Closing an energy window from both sides: 8 electrons in 8 orbitals of the pentadienyl cation with its C4–C5 bond stretched to 1.95 Å

The pentadienyl cation (C₅H₇⁺, SMILES C=C[CH+]C=C, with its heavy atoms numbered from the left), with its C4–C5 bond stretched from 1.36 to 1.95 Å. Bond lengths in Å: C3–C4 1.40; C3–H9 1.09; C4–H10 1.08. We keep 8 electrons in 8 localized RHF/6-31G orbitals, and freeze the other 28. Filled in the mean field: 1 = σ(C4–H10), 2 = σ(C3–H9), 3 = π(C3–C4), 4 = σ(C4–C5). Empty: 5 = σ*(C4–C5), 6 = π*(C3–C4), 7 = σ*(C4–H10), 8 = σ*(C3–H9).

H = Σ h_pq E_pq + ½ Σ (pq|rs)(E_pq E_rs − δ_qr E_ps), where E_pq = a_p†a_q + b_p†b_q, and a and b annihilate up and down electrons. Our bounds are for this finite model, defined by these rounded integrals, with h_pq = h_qp, (pq|rs) = (qp|rs) = (rs|pq) and all others zero. Repulsion integrals under 15 were replaced by their mean field. All energies are in millihartree.
h11 = −3477, h22 = −3107, h33 = −3010, h44 = −3154, h55 = −2923, h66 = −2690, h77 = −2511, h88 = −2176, h12 = 33, h14 = −99, h15 = −63, h17 = −349, h18 = 5, h24 = −23, h25 = −4, h27 = 4, h28 = −211, h36 = 191, h45 = −372, h47 = −47, h57 = −23, h58 = −79, h78 = 47
(11|11) = 700, (11|22) = 220, (11|33) = 389, (11|44) = 339, (11|55) = 429, (11|66) = 344, (11|77) = 646, (11|88) = 221, (22|22) = 696, (22|33) = 317, (22|44) = 223, (22|55) = 245, (22|66) = 429, (22|77) = 220, (22|88) = 647, (33|33) = 407, (33|44) = 341, (33|55) = 396, (33|66) = 400, (33|77) = 370, (33|88) = 311, (44|44) = 574, (44|55) = 532, (44|66) = 281, (44|77) = 328, (44|88) = 218, (55|55) = 583, (55|66) = 340, (55|77) = 415, (55|88) = 241, (66|66) = 486, (66|77) = 331, (66|88) = 420, (77|77) = 652, (77|88) = 219, (88|88) = 652
(13|13) = 28, (15|15) = 30, (16|16) = 20, (17|17) = 157, (26|26) = 31, (28|28) = 160, (34|34) = 19, (35|35) = 17, (36|36) = 106, (37|37) = 15, (45|45) = 149, (57|57) = 25, (68|68) = 21
(11|17) = 18, (11|18) = 25, (11|25) = 16, (11|27) = −15, (11|28) = 35, (11|36) = −107, (11|45) = 109, (11|47) = 34, (22|17) = 31, (22|18) = −15, (22|25) = −28, (22|27) = 25, (22|36) = 99, (22|45) = 34, (22|57) = −19, (33|17) = 76, (33|28) = 55, (33|36) = −37, (33|45) = 74, (33|57) = −15, (44|14) = 23, (44|15) = 32, (44|17) = 67, (44|28) = 16, (44|36) = −72, (44|45) = −43, (55|14) = 21, (55|15) = 23, (55|17) = 105, (55|25) = 15, (55|28) = 29, (55|36) = −96, (55|45) = 44, (66|17) = 65, (66|28) = 99, (66|36) = 45, (66|45) = 75, (66|57) = −19, (77|17) = −21, (77|18) = 22, (77|27) = −15, (77|28) = 33, (77|36) = −96, (77|45) = 104, (77|47) = 32, (88|17) = 30, (88|18) = −15, (88|25) = −24, (88|27) = 23, (88|36) = 96, (88|45) = 34, (88|57) = −19
(13|16) = −23, (13|37) = 17, (13|67) = −16, (14|15) = 19, (14|17) = 20, (15|57) = 22, (16|37) = −15, (17|36) = −35, (17|45) = 39, (23|26) = 18, (26|68) = 23, (28|36) = 33, (36|45) = −32

We want a narrow window on the energy E of the lowest singlet. Is the lower bound or the trial state more at fault? The variational 2-RDM (two-electron reduced density matrix) lower bound, or bootstrap, is a semidefinite program. Its unknowns are the one- and two-body moments (expectation values), and it minimizes ⟨H⟩ under conditions that the true state meets. The moments that it finds, the minimizer, need not be those of any state. They can be taken real, and averaged over spin rotations and the changes of orbitals' signs that leave H unchanged. We start with the sum rules ⟨N⟩ = 8, ⟨E_pq N⟩ = 8⟨E_pq⟩ and ⟨S²⟩ = 0, and with ⟨O†O⟩ ≥ 0 for every O that removes two electrons (the P condition), adds two (Q) or moves one (G). At each step we try further conditions, going on to larger ones, up to a limit, if none gains much. We shortlist them by their results, and from that list keep the cheapest that gains at least three quarters as much as the best. We then try some larger trial states, and take the smallest that would gain more than that condition did. As if full CI were out of reach, we allow at most 1499 coefficients.

For orbital 1, say, n1 = E11, m1 = 2 − n1, S1 is its spin, and z1, s1 and d1 project on zero, single and double occupation. A configuration lists the number of electrons in each orbital. The upper bound comes from a cheap configuration-interaction (CI) trial state, here CI in the configurations 22220000, 22202000, 22020200, 20220002, 02220020, 22111100, 12211010, 21120101, 12120110 and 20220200, at −15965.593. Its main configurations, with their weights rounded down, are 22220000 95.1%, 22202000 1.4%, 22020200 1.4%, 20220002 0.69%, 02220020 0.65%, 12120110 0.14%. We start from the minimizer's likeliest configuration, and add others, now and later, in order of their gains in perturbation theory. Numbers are computed in floating point unless they are called proved. Proved bounds are rounded outwards. Unproved energies and gains can be off by 1 in their last digit, as we round them so that they add up. Working uses the printed numbers, an expectation value given without working uses the unrounded moments, and a 0 may be a small number rounded.

Step 1. P, Q and G give −15978.048, which leaves a gap of 12.455. We show a few of the moments, rounded, in units of 10⁻⁴. We mostly pick ones that differ a lot from the trial state's, or that a test below depends on.
moment | meaning | trial state | minimizer
m3 | holes in π(C3–C4) | 336 | 553
n6 | electrons in π*(C3–C4) | 343 | 553
m2m3 | holes in σ(C3–H9) times holes in π(C3–C4) | 11 | 237
m2n6 | holes in σ(C3–H9) times electrons in π*(C3–C4) | 26 | 244
m2n8 | holes in σ(C3–H9) times electrons in σ*(C3–H9) | 287 | 358
E54² | a pair from σ(C4–C5) to σ*(C4–C5) | −2378 | −2738
E63² | a pair from π(C3–C4) to π*(C3–C4) | −2373 | −2995
Against the trial state, the minimizer changes the terms of H that move no electrons by +23.11. Among the others, it saves most on moving a pair from π(C3–C4) to π*(C3–C4) (−6.59), then a pair from σ(C4–C5) to σ*(C4–C5) (−5.36), then a pair from σ(C4–H10) to σ*(C4–H10) (−4.67).
With K = n5 + n6 + n7 + n8 electrons excited, ⟨K(K − 1)⟩/⟨K⟩ would be 1 for double excitations alone. It is 1.00 in the trial state and 2.10 in the minimizer, whose excitations come in larger bunches.

Erdahl's T1 condition is ⟨O†O + OO†⟩ ≥ 0 for any sum O of products of three annihilators. The three-body terms cancel. T2 is like T1, but for products of a creator followed by two annihilators. The negative eigenvalues of the whole T1 matrix, over spin orbitals, add up to −2365 in those units, with most weight on products of the orbitals 268 (13%), 345 (11%), 457 (4%) and 157 (4%). Those of T2 add up to −10995, led by 3†28 (4%), 6†45 (3%), 6†36 (2%) and 3†36 (2%).

To find the numbered tests, we scan thousands of simple inequalities at the minimizer, and pick a few that it breaks, favouring short ones with a large estimated gain.

(1) This tests the spins and occupations of σ(C3–H9), π(C3–C4) and σ*(C3–H9) with the T2 operators u = E32a8, v = E38a2 and w = E23a8, writing (u,v) for ⟨u†v + vu†⟩.
(u,u) = ⟨m2 − ½ m2m3 − ½ m2n8 + ½ m3n8 − 2 S2·S3⟩ = 205 − ½(237) − ½(358) + ½(60) − 2(−2) = −58.5, which is already impossible
(v,v) = ⟨m2 − ½ m2m3 − ½ m2n8 + ½ m3n8 − 2 S3·S8⟩ = 205 − ½(237) − ½(358) + ½(60) − 2(3) = −68.5, which is already impossible
(w,w) = ⟨m3 − ½ m2m3 + ½ m2n8 − ½ m3n8 − 2 S2·S3⟩ = 553 − ½(237) + ½(358) − ½(60) − 2(−2) = 587.5
(u,v) = ⟨−½ m2 + ¼ m2m3 + ¼ m2n8 − ¼ m3n8 + S2·S3 − S2·S8 + S3·S8⟩ = −½(205) + ¼(237) + ¼(358) − ¼(60) + (−2) − (−8) + 3 ≈ 40
(u,w) = ⟨E32²⟩ = 103
(v,w) = ⟨−½ E32²⟩ = −½(103) = −51.5
For O = 4u − 4v − w, (O,O) = 16(−58.5) + 16(−68.5) + 587.5 − 32(40) − 8(103) + 8(−51.5) = −3960.5, which is impossible. The trial state gives 261.

(2) An odd number of electrons in σ(C3–H9), π*(C3–C4) and σ*(C3–H9) leaves a net spin. With Y = m2 − n6 − n8 + 1 and T = S2 − S6 + S8, Y + 2Tz is odd, so its square is at least 1, and averaging over rotations gives 3Y² + 4T² ≥ 3.
⟨Y²⟩ = ⟨1 + 3 m2 − n6 − n8 + 2 z2 + 2 d6 + 2 d8 − 2 m2n6 − 2 m2n8 + 2 n6n8⟩ = 10000 + 3(205) − 553 − 188 + 2(97) + 2(250) + 2(83) − 2(244) − 2(358) + 2(67) = 9664
⟨T²⟩ = ⟨¾ s2 + ¾ s6 + ¾ s8 − 2 S2·S6 + 2 S2·S8 − 2 S6·S8⟩ = ¾(10) + ¾(54) + ¾(22) − 2(2) + 2(−8) − 2(−5) = 54.5
⟨3Y² + 4T² − 3⟩ = 3(9664) + 4(54.5) − 30000 = −790, which is impossible. The trial state gives 0.

Three sets in braces give the orbitals for each of O's three factors. Doublet or quartet limits O to that spin. We can ask that a few orbitals have a positive reduced density matrix, with only the electron numbers and spins that the other orbitals can complete. Its higher moments are new unknowns, shared with any other condition on those orbitals.
A condition's cost is its number of Lagrange multipliers: one for an equation or inequality, and r(r + 1)/2 for each spin block with r rows, which makes 6304 for P, Q and G. Its least eigenvalue is that of its matrix at the current minimizer, in the moments' units, with a row for each distinct product of operators. Its gain is the rise in the bound when we add it and solve again. A density matrix has a row for each allowed state. Higher moments are chosen to make the least eigenvalue as large as possible, even where kept conditions share them.
To search for good orbitals for a type of condition, we estimate the gains of many choices, solve with up to three of the most promising, and list the best. Other candidates may just take the orbitals of a numbered test. In all we solve with 11 conditions, and list 8.
condition | cost | least eigenvalue | gain
(1) alone | 1 | – | 0.570
(2) alone | 1 | – | 0.770
(1) with any coefficients | 6 | −122 | 0.585
(2) for every choice of orbitals | 168 | – | 0.794
T1 on {6,8}{1,3,8}{2,3,6} | 396 | −41 | 1.240
density matrices of {1,5,7}, {2,3,8}, {2,6,8} and {4,5,6} | 420 | −4.5 | 2.069
density matrix of {2,3,6,8} | 945 | −1.5 | 1.599
doublet T2 on {2,3,8}†{2,3,6}{2,3,6,8} | 1035 | −57 | 1.078
We keep the density matrices of {1,5,7}, {2,3,8}, {2,6,8} and {4,5,6}, and the gap falls to 10.386.

We can also lower the upper bound. The trial state has 14 coefficients, one for each spin-adapted configuration, and we try some with more.
trial state | coefficients | fall in energy
multireference CISD (up to two electrons moved from 22220000 or 22202000) | 261 | 4.709
multireference CISD (up to two electrons moved from 22220000, 22202000 or 22020200) | 366 | 5.759
CISDT (up to three electrons moved from 22220000) | 569 | 3.249
CISDTQ (up to four electrons moved from 22220000) | 1195 | 6.331
We move to multireference CISD (up to two electrons moved from 22220000 or 22202000), at −15970.302, and the gap falls to 5.677.

Step 2.
moment | meaning | trial state | minimizer
m1m2 | holes in σ(C4–H10) times holes in σ(C3–H9) | 0 | 170
m1n8 | holes in σ(C4–H10) times electrons in σ*(C3–H9) | 0 | 183
m4n8 | holes in σ(C4–C5) times electrons in σ*(C3–H9) | 8 | 154
n6n7 | electrons in π*(C3–C4) times electrons in σ*(C4–H10) | 17 | 117
E71² | a pair from σ(C4–H10) to σ*(C4–H10) | −1617 | −1844
⟨K(K − 1)⟩/⟨K⟩ is 1.81, against 1.03 in the trial state.

The negative eigenvalues of T1 add up to −1590, led by 248 (10%), 356 (9%), 457 (7%) and 128 (5%). Those of T2 add up to −7154, led by 4†36 (3%), 5†28 (2%), 3†36 (2%) and 7†17 (2%).

(3) This tests the amplitude for moving two electrons from σ(C4–H10) and π*(C3–C4) to π(C3–C4) and σ*(C4–H10) with the T2 operators u = E67a1 and v = E31a1.
(u,u) = ⟨n7 + ½ m1n6 − ½ m1n7 − ½ n6n7 − 2 S6·S7⟩ = 210 + ½(103) − ½(391) − ½(117) − 2(−10) = 27.5
(v,v) = ⟨½ m3 + z1 − ½ m1m3⟩ = ½(516) + 98 − ½(104) = 304
(u,v) = ⟨½ E31E76⟩ = ½(267) = 133.5
For O = 2u − v, (O,O) = 4(27.5) + 304 − 4(133.5) = −120, which is impossible. The trial state gives 67. Mixing in 120/187 ≈ 64% of the trial state would repair it, so alone it can close at most that much of the gap.

(4) An odd number of electrons in σ(C3–H9), σ(C4–C5) and σ*(C3–H9) leaves a net spin. With Y = m2 + m4 − n8 − 1 and T = S2 + S4 + S8, Y + 2Tz is odd, so 3Y² + 4T² ≥ 3.
⟨Y²⟩ = ⟨1 − m2 − m4 + 3 n8 + 2 z2 + 2 z4 + 2 d8 + 2 m2m4 − 2 m2n8 − 2 m4n8⟩ = 10000 − 199 − 448 + 3(184) + 2(89) + 2(198) + 2(81) + 2(78) − 2(344) − 2(154) = 9801
⟨T²⟩ = ⟨¾ s2 + ¾ s4 + ¾ s8 + 2 S2·S4 + 2 S2·S8 + 2 S4·S8⟩ = ¾(22) + ¾(52) + ¾(23) + 2(8) + 2(−12) + 2(−9) ≈ 47
⟨3Y² + 4T² − 3⟩ = 3(9801) + 4(47) − 30000 = −409, which is impossible. The trial state gives 3.9.

Braces limit O to some orbitals.
We solve with 12 conditions, and list 8.
condition | cost | least eigenvalue | gain
(3) alone | 1 | – | 0.067
(4) for every choice of orbitals | 56 | – | 0.053
density matrix of {2,4,8} | 105 | −1.3 | 0.097
T2 on {1,2,5} | 423 | −19 | 0.090
T1 on {1,3,5,6,7} | 875 | −27 | 0.767
density matrix of {2,3,6,8} | 945 | −0.41 | 0.181
density matrix of {1,3,6,7} | 945 | −0.80 | 1.155
doublet T2 on {1,3,6,7}†{1,7}{1,3,6,7} | 1176 | −37 | 0.833
We keep the density matrix of {1,3,6,7}, and the gap falls to 4.522.

trial state | coefficients | fall in energy
the same CI with 20020202, 02020220 and 00220022 added | 264 | 0.979
the same CI with 20020202, 02020220, 00220022, 21020201, 12011210, 02111120, 20111102 and 10120112 added | 273 | 1.299
CI with at most two singly occupied orbitals | 630 | −6.601
CISDTQ (up to four electrons moved from 22220000) | 1195 | 1.622
We move to the same CI with 20020202, 02020220, 00220022, 21020201, 12011210, 02111120, 20111102 and 10120112 added, at −15971.601, and the gap falls to 3.223.

Step 3.
moment | meaning | trial state | minimizer
m1m2 | holes in σ(C4–H10) times holes in σ(C3–H9) | 3 | 144
m1n8 | holes in σ(C4–H10) times electrons in σ*(C3–H9) | 3 | 152
m4n8 | holes in σ(C4–C5) times electrons in σ*(C3–H9) | 8 | 138
n5n8 | electrons in σ*(C4–C5) times electrons in σ*(C3–H9) | 7 | 151
E71² | a pair from σ(C4–H10) to σ*(C4–H10) | −1688 | −1771
Against the trial state, the minimizer changes the terms of H that move no electrons by +7.85. Among the others, it saves most on moving a pair from σ(C4–H10) to σ*(C4–H10) (−1.31), then a pair from σ(C4–C5) to σ*(C4–C5) (−1.01), then an electron from π(C3–C4) to π*(C3–C4) (−1.00).
⟨K(K − 1)⟩/⟨K⟩ is 1.65, against 1.06 in the trial state.

The negative eigenvalues of T1 add up to −1322, led by 457 (10%), 248 (9%), 128 (7%) and 356 (5%). Those of T2 add up to −5479, led by 1†45 (3%), 5†28 (2%), 4†36 (2%) and 7†28 (2%).

(5) An odd number of electrons in σ(C3–H9), σ(C4–C5) and σ*(C3–H9) leaves a net spin. With Y = m2 + m4 − n8 − 1 and T = S2 − S4 + S8, Y + 2Tz is odd, so 3Y² + 4T² ≥ 3.
⟨Y²⟩ = ⟨1 − m2 − m4 + 3 n8 + 2 z2 + 2 z4 + 2 d8 + 2 m2m4 − 2 m2n8 − 2 m4n8⟩ = 10000 − 195 − 449 + 3(183) + 2(87) + 2(199) + 2(80) + 2(86) − 2(342) − 2(138) = 9849
⟨T²⟩ = ⟨¾ s2 + ¾ s4 + ¾ s8 − 2 S2·S4 + 2 S2·S8 − 2 S4·S8⟩ = ¾(21) + ¾(50) + ¾(23) − 2(6) + 2(−12) − 2(−10) = 54.5
⟨3Y² + 4T² − 3⟩ = 3(9849) + 4(54.5) − 30000 = −235, which is impossible. The trial state gives 6.6.

T2′ extends T2 by letting each of its two squares add its own single annihilators, on any of the same orbitals, to O.
(6) This tests the amplitude for moving an electron from σ(C3–H9) to σ*(C4–C5) with the T2′ operators u = E52a8, v = E58a2 and w = m1a8.
(u,u) = ⟨n8 + ½ m2n5 − ½ m2n8 − ½ n5n8 − 2 S2·S5⟩ = 9
(v,v) = ⟨n8 + ½ m2n5 − ½ m2n8 − ½ n5n8 − 2 S5·S8⟩ = −17, which is already impossible
(w,w) = ⟨m1 + 2 z1⟩ = 394
(u,v) = ⟨−½ n8 − ¼ m2n5 + ¼ m2n8 + ¼ n5n8 + S2·S5 − S2·S8 + S5·S8⟩ = 11
(u,w) = ⟨E52m1⟩ = 135
(v,w) = ⟨−½ E52m1⟩ = −67
For O = 2u − 2v − w, (O,O) = 4(9) + 4(−17) + 394 − 8(11) − 4(135) + 4(−67) = −534, which is impossible. The trial state gives 366.

We solve with 17 conditions, and list 9. From a long list like this one we also drop some at random, but never the best of all.
condition | cost | least eigenvalue | gain
(5) alone | 1 | – | 0.015
T2′ on {1,5}†{8}{1,2} | 146 | −21 | 0.099
density matrices of {1,2,5}, {1,4,5} and {1,4,7} | 315 | −1.9 | 0.383
T1 on {1,4}{5,7,8}{1,2,4,5} | 686 | −29 | 0.445
doublet T2 on {1,3,6,7}†{1,7}{1,3,6,7} | 1176 | 0.62 | 0.000
T1 on {1,2,4,5,7,8} | 2695 | −35 | 0.859
quartet T2 on {1,2,4,5,7}†{1,4,5,7,8}{2,4,5,7,8} | 2850 | −31 | 0.810
T2′ on {1,4,5,7} | 2928 | −31 | 0.452
doublet T2 on {1,2,4,5,7}†{1,4,7}{1,5,7,8} | 5050 | −47 | 0.541
The last addition has cut the gain of doublet T2 on {1,3,6,7}†{1,7}{1,3,6,7} from 0.833 to 0.000. We keep T1 on {1,2,4,5,7,8}, and the gap falls to 2.364.

trial state | coefficients | fall in energy
the same CI with 22011200, 10211012 and 02120120 added | 277 | 0.089
the same CI with 22011200, 10211012, 02120120, 01120121, 20120102, 02211020, 20211002 and 02022200 added | 283 | 0.186
CISDTQ (up to four electrons moved from 22220000) | 1195 | 0.323
The condition gained more, so the trial state stays.

Step 4.
moment | meaning | trial state | minimizer
m1m2 | holes in σ(C4–H10) times holes in σ(C3–H9) | 3 | 105
m2n5 | holes in σ(C3–H9) times electrons in σ*(C4–C5) | 7 | 116
m2n8 | holes in σ(C3–H9) times electrons in σ*(C3–H9) | 319 | 336
E63 | an electron from π(C3–C4) to π*(C3–C4) | 560 | 601
E83E68 | electrons from π(C3–C4) to σ*(C3–H9) and from σ*(C3–H9) to π*(C3–C4) | 1 | 22
⟨K(K − 1)⟩/⟨K⟩ is 1.44, against 1.06 in the trial state.

The negative eigenvalues of T1 add up to −442, led by 268 (9%), 238 (8%), 236 (8%) and 458 (6%). Those of T2 add up to −2153, led by 4†36 (3%), 5†36 (3%), 8†36 (3%) and 6†28 (3%).

(7) This tests the amplitude for moving an electron from π(C3–C4) to π*(C3–C4) with the T2 operators u = E38a2, v = E68a2 and w = E68a8.
(u,u) = ⟨m2 − ½ m2m3 − ½ m2n8 + ½ m3n8 − 2 S3·S8⟩ = 191 − ½(42) − ½(336) + ½(37) − 2(4) = 12.5
(v,v) = ⟨n8 + ½ m2n6 − ½ m2n8 − ½ n6n8 − 2 S6·S8⟩ = 179 + ½(70) − ½(336) − ½(44) − 2(−4) = 32
(w,w) = ⟨½ n6 + d8 − ½ n6n8⟩ = ½(501) + 79 − ½(44) = 307.5
(u,v) = ⟨½ E63m2 + E83E68⟩ = ½(16) + 22 = 30
(u,w) = ⟨−½ E32E86 − ½ E82E36⟩ = −½(−119) − ½(173) = −27
(v,w) = ⟨½ E82n8 − ½ E82n6 − ½ E62E86⟩ = ½(11) − ½(−63) − ½(14) = 30
For O = 6u − 4v + w, (O,O) = 36(12.5) + 16(32) + 307.5 − 48(30) + 12(−27) − 8(30) = −734.5, which is impossible. The trial state gives 470.

We solve with 13 conditions, and list 9.
condition | cost | least eigenvalue | gain
T1 on {2,3,5,6,8} | 875 | −16 | 0.227
density matrix of {2,3,6,8} | 945 | −0.41 | 0.236
density matrices of {1,2,3,6} and {2,3,6,8} | 1890 | −0.41 | 0.323
T1 on {2,3,8}{2,3,4,5,6}{3,4,5,6,8} | 2143 | −17 | 0.244
quartet T2 on {1,2,4,5,7}†{1,4,5,7,8}{2,4,5,7,8} | 2850 | −6.3 | 0.115
T2 on {2,3,5,6,8} | 9150 | −21 | 0.191
T2′ on {2,3,5,6,8} | 10455 | −24 | 0.257
all of T1 | 15792 | −23 | 0.767
quartet T2 on {1,2,3,4,5,7,8}†{1,2,3,4,5,8}{2,3,4,5,6,7,8} | 17955 | −15 | 0.431
We keep all of T1, and the gap falls to 1.597.

trial state | coefficients | fall in energy
the same CI with 22011200, 10211012 and 02120120 added | 277 | 0.089
the same CI with 22011200, 10211012, 02120120, 01120121, 20120102, 02211020, 20211002 and 02022200 added | 283 | 0.186
CISDTQ (up to four electrons moved from 22220000) | 1195 | 0.323
The condition gained more, so the trial state stays.

Step 5.
moment | meaning | trial state | minimizer
m1m2 | holes in σ(C4–H10) times holes in σ(C3–H9) | 3 | 84
m2n5 | holes in σ(C3–H9) times electrons in σ*(C4–C5) | 7 | 107
n5n8 | electrons in σ*(C4–C5) times electrons in σ*(C3–H9) | 7 | 95
E63 | an electron from π(C3–C4) to π*(C3–C4) | 560 | 600
E63E54 | electrons from π(C3–C4) to π*(C3–C4) and from σ(C4–C5) to σ*(C4–C5) | 825 | 934
Against the trial state, the minimizer changes the terms of H that move no electrons by +4.49. Among the others, it saves most on moving two electrons from π(C3–C4) and σ(C4–C5) to σ*(C4–C5) and π*(C3–C4) (−0.70), then an electron from π(C3–C4) to π*(C3–C4) (−0.68), then a pair from σ(C4–H10) to σ*(C4–H10) (−0.68).
⟨K(K − 1)⟩/⟨K⟩ is 1.34, against 1.06 in the trial state.

The whole T1 matrix has hardly any negative part. The negative eigenvalues of T2 add up to −544, led by 5†45 (6%), 7†17 (5%), 1†17 (4%) and 4†45 (4%).

We solve with 4 conditions, and list 3.
condition | cost | least eigenvalue | gain
density matrix of {1,2,5,8} | 945 | −0.40 | 0.130
density matrices of {1,2,5,8} and {2,5,7,8} | 1890 | −0.40 | 0.146
quartet T2 on {1,2,3,4,5,7,8}†{1,2,3,4,5,8}{2,3,4,5,6,7,8} | 17955 | −6.0 | 0.123
We keep the density matrix of {1,2,5,8}, and the gap falls to 1.467.

trial state | coefficients | fall in energy
the same CI with 22011200, 10211012 and 02120120 added | 277 | 0.089
the same CI with 22011200, 10211012, 02120120, 01120121, 20120102, 02211020, 20211002 and 02022200 added | 283 | 0.186
CISDTQ (up to four electrons moved from 22220000) | 1195 | 0.323
We move to the same CI with 22011200, 10211012, 02120120, 01120121, 20120102, 02211020, 20211002 and 02022200 added, at −15971.787, and the gap falls to 1.281.

We stop here, as the conditions' gains have become small next to their total so far.

These five additions cost 20797. Leaving out each addition in turn would lose 0.037, 0.202, 0.000, 0.662 and 0.130. So T1 on {1,2,4,5,7,8} could now be dropped. For comparison, with the last trial state, P, Q and G would leave 1.577 with all of T1 at a cost of 15792, or 0.324 with all of T2′ at a cost of 164856.

For the conditions that we kept, the Lagrange multipliers write H as a constant plus terms with nonnegative expectation values (a sum-of-squares certificate, too long to print). Rounding them and the trial state, checking in exact arithmetic and rounding the result outwards proves −15973.069 ≤ E ≤ −15971.786.
Evaluating the certificate in the trial state shows where the remaining gap is, rounded so as to add up: 0.070 in P, 0.058 in Q, 0.767 in G, 0.027 in the density matrices of {1,5,7}, {2,3,8}, {2,6,8} and {4,5,6}, 0.040 in the density matrix of {1,3,6,7}, 0.235 in all of T1 and 0.084 in the density matrix of {1,2,5,8}. The other condition has under 0.001. Full CI, which is affordable here, gives −15971.993, so 0.206 of the gap is the trial state's own error.